Quantum Max Cut on a 4-regular graph with 10 vertices and 20 edges

On 10 qubits, hᵢⱼ = (1 − SWAPᵢⱼ)/2 projects on a singlet. Bound the top eigenvalue λ of Σ hᵢⱼ over the 20 edges 1–2, 1–4, 1–7, 1–9, 2–3, 2–8, 2–10, 3–4, 3–8, 3–10, 4–5, 4–6, 5–6, 5–7, 5–9, 6–7, 6–10, 7–8, 8–9, 9–10.

Bounds are rounded outwards (lower ones down, upper ones up). Percentages come from the printed bounds, and the share of λ that the matching achieves is rounded down.

Any state's score bounds λ from below. A maximum cut, {1,3,5,6,8,10} | {2,4,7,9}, misses 3–8, 3–10, 5–6, 6–10, and scores 16/2 as a product state. Singlets on the matching 1–9, 2–10, 3–8, 4–6, 5–7 leave 1/4 on the other edges, and score 5 + 15/4 = 8.75.

From above, a star of d edges has Σh ≤ (d+1)/2, so the positive parts of 2⟨h⟩ − 1 form a fractional matching. Its dual, yᵢ + yⱼ ≥ 1 with y = 1/2 on every vertex, gives λ ≤ (20 + 5)/2 = 12.5.

Squares of Hermitian operators are nonnegative, and expand by h² = h and {hᵢⱼ, hᵢₖ} = (hᵢⱼ + hᵢₖ − hⱼₖ)/2. Images are under (1 9)(2 5)(3 6)(4 10)(7 8).
  (7 − 4h₁,₂ − 2(h₁,₄ + h₁,₉) − 3h₁,₇)² = 49 − 26h₁,₂ − 15(h₁,₄ + h₁,₉) − 21h₁,₇ − 4(h₂,₄ + h₂,₉) − 6h₂,₇ − 3(h₄,₇ + h₇,₉) − 2h₄,₉, weight 9, 2 images
  (5 − 2(h₁,₂ + h₂,₃ + h₂,₈ + h₂,₁₀))² = 25 − 10(h₁,₂ + h₂,₃ + h₂,₈ + h₂,₁₀) − 2(h₁,₃ + h₁,₈ + h₁,₁₀ + h₃,₈ + h₃,₁₀ + h₈,₁₀), weight 3, 2 images
  (10 − 5h₂,₃ − 4(h₃,₄ + h₃,₈ + h₃,₁₀))² = 100 − 45h₂,₃ − 38(h₃,₄ + h₃,₈ + h₃,₁₀) − 10(h₂,₄ + h₂,₈ + h₂,₁₀) − 8(h₄,₈ + h₄,₁₀ + h₈,₁₀), weight 1, 2 images
  (4 − h₁,₄ − 2(h₃,₄ + h₄,₅ + h₄,₆))² = 16 − 4h₁,₄ − 7(h₃,₄ + h₄,₅ + h₄,₆) − (h₁,₃ + h₁,₅ + h₁,₆) − 2(h₃,₅ + h₃,₆ + h₅,₆), weight 32, 2 images
  (4 − h₁,₇ − 2(h₅,₇ + h₆,₇ + h₇,₈))² = 16 − 4h₁,₇ − 7(h₅,₇ + h₆,₇ + h₇,₈) − (h₁,₅ + h₁,₆ + h₁,₈) − 2(h₅,₆ + h₅,₈ + h₆,₈), weight 19, 2 images
  (3 − 2(h₂,₃ + h₂,₈ + h₃,₈))² = 9 − 6(h₂,₃ + h₂,₈ + h₃,₈), weight 15, 2 images
The weighted sum is ≥ 0, with constant 2×9×49 + 2×3×25 + 2×100 + 2×32×16 + 2×19×16 + 2×15×9 = 3134. Dropping non-edges, each coefficient of −h should reach 265:
  1–2, 5–9: 9×26 + 3×10 = 264, short by 1 each
  1–4, 9–10: 9×15 + 32×4 = 263, short by 2 each
  1–7, 8–9: 9×21 + 19×4 = 265
  1–9: 2×9×15 = 270
  2–3, 5–6: 3×10 + 45 + 32×2 + 19×2 + 15×6 = 267
  2–8, 5–7: 3×10 + 10 + 19×7 + 15×6 = 263, short by 2 each
  2–10, 4–5: 3×10 + 10 + 32×7 = 264, short by 1 each
  3–4, 6–10: 38 + 32×7 = 262, short by 3 each
  3–8, 6–7: 3×2 + 38 + 19×7 + 15×6 = 267
  3–10, 4–6: 3×2 + 38 + 32×7 = 268
  7–8: 2×19×7 = 266
Since h ≤ 1, λ ≤ (3134 + 18)/265 < 11.8944.

Diagonalization certifies 10.85460 ≤ λ ≤ 10.85461. Measured from the lower end, the stars are 15% off and these squares 9.6%. At level k of a hierarchy, a semidefinite program finds the best sum of squares of degree-k polynomials in Paulis or swaps:
  Pauli level 1 (25 moments): λ ≤ 15.6004, 44% off
  swap level 1 (355 moments): λ ≤ 11.0215, 1.5% off
  Pauli level 2 (355 moments, 0.2 s): λ ≤ 10.9162, 0.57% off
  swap level 1 plus products of two edges (1903 moments, 4 s): λ ≤ 10.85461, <0.001% off

Uncertified ⟨h⟩ at swap level 1 (in brackets, the top eigenstate), for one edge of each symmetry class: 0.69 (0.69) on 1–2, 0.50 (0.47) on 1–4, 0.60 (0.63) on 1–7, 0.57 (0.58) on 1–9, 0.37 (0.32) on 2–3, 0.63 (0.67) on 2–8, 0.43 (0.39) on 2–10, 0.69 (0.69) on 3–4, 0.37 (0.34) on 3–8, 0.61 (0.65) on 3–10, 0.64 (0.59) on 7–8. The relaxation puts 12.021 on the 36 pairs within {1…5,7,8,9,10}, where a total spin ≥ 1/2 allows (9 − 1)(9 + 3)/8 = 12. That constraint with its symmetry images gives 11.0197, closing 1% of the gap.

Total spin 5 scores 0. For each lower total spin S, the top eigenvalue, and its bound from swap level 1 with ⟨hS²⟩ = S(S+1)⟨h⟩ imposed:
  S = 4, irrep [9,1], dimension 10 − 1 = 9: x/2 ≈ 3.570, where x⁴ − 18x³ + 114x² − 298x + 269 = 0; bound 3.578
  S = 3, irrep [8,2], dimension 45 − 10 = 35: 6.421; bound 6.617
  S = 2, irrep [7,3], dimension 120 − 45 = 75: 8.610; bound 8.902
  S = 1, irrep [6,4], dimension 210 − 120 = 90: 10.134; bound 10.387
  S = 0, irrep [5,5], dimension 252 − 210 = 42: 10.855; bound 11.001
Only S = 0 has a bound reaching λ.

By the printed squares alone, the matching achieves 8.75/11.8944 ≥ 73.5% of λ.